Heat-bath dynamics of a lattice gas with excluded distances

Each site of an infinite chain is empty (0) or holds a particle (1). There may be no pair of particles at distance 3. A configuration's weight has a factor 1/3 for each particle and 3 for each pair of particles at distance 1. At rate 1 each site is redrawn given all the others. Bound the generator's gap Δ in equilibrium.

All bounds are rounded outwards (lower ones down, upper ones up). The percentage width comes from the printed bounds, as does the percentage after “at least”, which is rounded down.

Minus the generator is H = Σhᵢ, with projectors hᵢ = 1 − (conditional average over site i). In each context, with a dot for that site, the odds of 0:1 are
3:1 in 000·000 000·010 010·000 010·010
1:1 in 000·100 000·110 001·000 011·000
1:3 in 001·100
Elsewhere its value is forced.
The moves connect all fillings of 4 or more sites, so only constants are invariant.

Path coupling gives Δ ≥ κ if a one-site difference between two copies always heals faster, by κ, than it spreads. It spreads to a neighbour at the difference of that neighbour's two flip rates. The worst contexts, one for each net rate:
context | healing rate | spreading rates at offsets −3,−2,−1,1,2,3 | net
000000·000101 | 1 | 1/4, 0, 1/4, 0, 0, 0 | 1/2
000000·000001 | 1 | 1/4, 0, 1/4, 1/4, 0, 0 | 1/4
000000·000000 | 1 | 1/4, 0, 1/4, 1/4, 0, 1/4 | 0
000010·000100 | 1 | 1/2, 0, 1/4, 0, 0, 1/2 | −1/4
001010·010100 | 1 | 3/4, 0, 0, 0, 0, 3/4 | −1/2
So it fails.

H² is H plus anticommutators, and only nearby ones can be negative. They obey {hᵢ,hⱼ} ≥ −c(hᵢ + hⱼ), with c the largest canonical correlation below 1 between the two sites, given the rest. The leading cases at each distance, one for each nonzero value:
context | joint weights | c²
000··000 | [[3,1], [1,1]] | 2²/(4·2·4·2) = 1/16
000·00·000 | [[3,1], [1,0]] | 1²/(4·1·4·1) = 1/16
000·00·100 | [[3,3], [1,0]] | 3²/(6·1·4·3) = 1/8
000·01·100 | [[3,9], [1,0]] | 9²/(12·1·4·9) = 3/16
000·11·000 | [[1,1], [1,0]] | 1²/(2·1·2·1) = 1/4
So c ≤ 1/4, 0 and 1/2 at distances 1, 2 and 3: H² ≥ (1 − 2Σc)H has coefficient −1/2 and fails.

The transfer matrix on 000, 001, 010, 011, 100, 101, 110, 111 is [[3,1,0,0,0,0,0,0], [0,0,3,3,0,0,0,0], [0,0,0,0,3,1,0,0], [0,0,0,0,0,0,3,3], [3,0,0,0,0,0,0,0], [0,0,3,0,0,0,0,0], [0,0,0,0,3,0,0,0], [0,0,0,0,0,0,3,0]]/3. From 9x⁸ − 9x⁷ − 3x⁶ + 3x⁵ − 3x⁴ − 3x³ − 3x² + x + 1 = 0 its top eigenvalue is 1.345, with left vector (1, 0.2478, 0.2258, 0.1842, 0.3453, 0.05594, 0.2387, 0.1369) and right (1, 1.036, 0.6773, 0.7161, 0.7433, 0.5035, 0.5526, 0.4108). Unrounded, these give P(0000) = 0.3690, P(0001) = 0.1274, P(0010) = 0.0619, P(0011) = 0.0655, P(0100) = 0.0619, P(0101) = 0.0140, P(0110) = 0.0376, P(0111) = 0.0279, P(1000) = 0.1274, P(1010) = 0.0140, P(1100) = 0.0655, P(1110) = 0.0279.

Upper bounds. A test function Σₓe^(ikx)uₓ gives Δ ≤ f/S, its Dirichlet form over its variance, per site. Below, [w] is 1 where the string w occurs and 0 elsewhere. For u = [0] at k = π/3, f sums probability × rate × |change|² over one direction of each move that contributes: 0(1→0)0 0.0759 × 3/4 × 1; 0(1→0)1 0.0655 × 1/2 × 1; 1(1→0)0 0.0655 × 1/2 × 1; 1(1→0)1 0.0279 × 1/4 × 1. S is the Fourier sum of the covariances at all distances, and both come from unrounded values. The best few distinct bounds from each length of string, with k the best multiple of π/2 or π/3 for each u:
u | mean | covariance at distance 0, 1, … | k | S | f | Δ ≤
[0] | 0.765 | 0.180, 0.0383, −0.0132 | π/3 | 0.427 | 0.129 | 0.303
[00] | 0.624 | 0.235, 0.107, −0.0201 | π/3 | 0.6229 | 0.2363 | 0.380
[01] | 0.141 | 0.121, −0.0200, −0.00601 | π/3 | 0.1764 | 0.09665 | 0.548
[000] | 0.496 | 0.250, 0.123, 0.0279 | π/3 | 0.5012 | 0.2703 | 0.540
[001] | 0.127 | 0.111, −0.0162, −0.0162 | π/3 | 0.176 | 0.0982 | 0.558
[0001] | 0.127 | 0.111, −0.0162, −0.0162, −0.0162 | π/3 | 0.176 | 0.0982 | 0.558
Optimizing u on 4, 5, 6, 7, 9 sites (4, 6, 9, 18, 50 parameters, 0.05 s) gives Δ ≤ 0.294, 0.293, 0.293, 0.286, 0.286 at k = 5π/16.

Lower bounds. Let εₘ be the least nonzero level of m consecutive terms with the worst fixed boundary. Terms more than 3 apart commute, so their products are ≥ 0, and ‖h‖ ≤ 1. Squaring the block and adding its translates, as Knabe did, then gives Δ ≥ (mεₘ − 3²)/(m − 3), which no length below makes positive. A semidefinite program also finds a γ for which H² − γH splits into positive m-term pieces and positive distant products, so Δ ≥ γ.
m | largest matrix | εₘ ≥ | that boundary | unknowns in the program | γ | seconds
4 | 12 | 1/2 | 001…100 | 109 | 0.0941 | 0.1
5 | 18 | 0.3876 | 001…100 | 341 | 0.125 | 0.3
6 | 27 | 0.4046 | 000…100 | 974 | 0.131 | 0.5
7 | 45 | 0.4046 | 001…001 | 2660 | 0.260 | 4
8 | 75 | 0.3807 | 000…000 | 7198 | 0.272 | 48
9 | 125 | 0.3621 | 000…000 | – | not run | 0.07

So 0.272 ≤ Δ ≤ 0.286, a width of 4.9% of the upper bound. The level ε₉ exceeds Δ by at least 26%.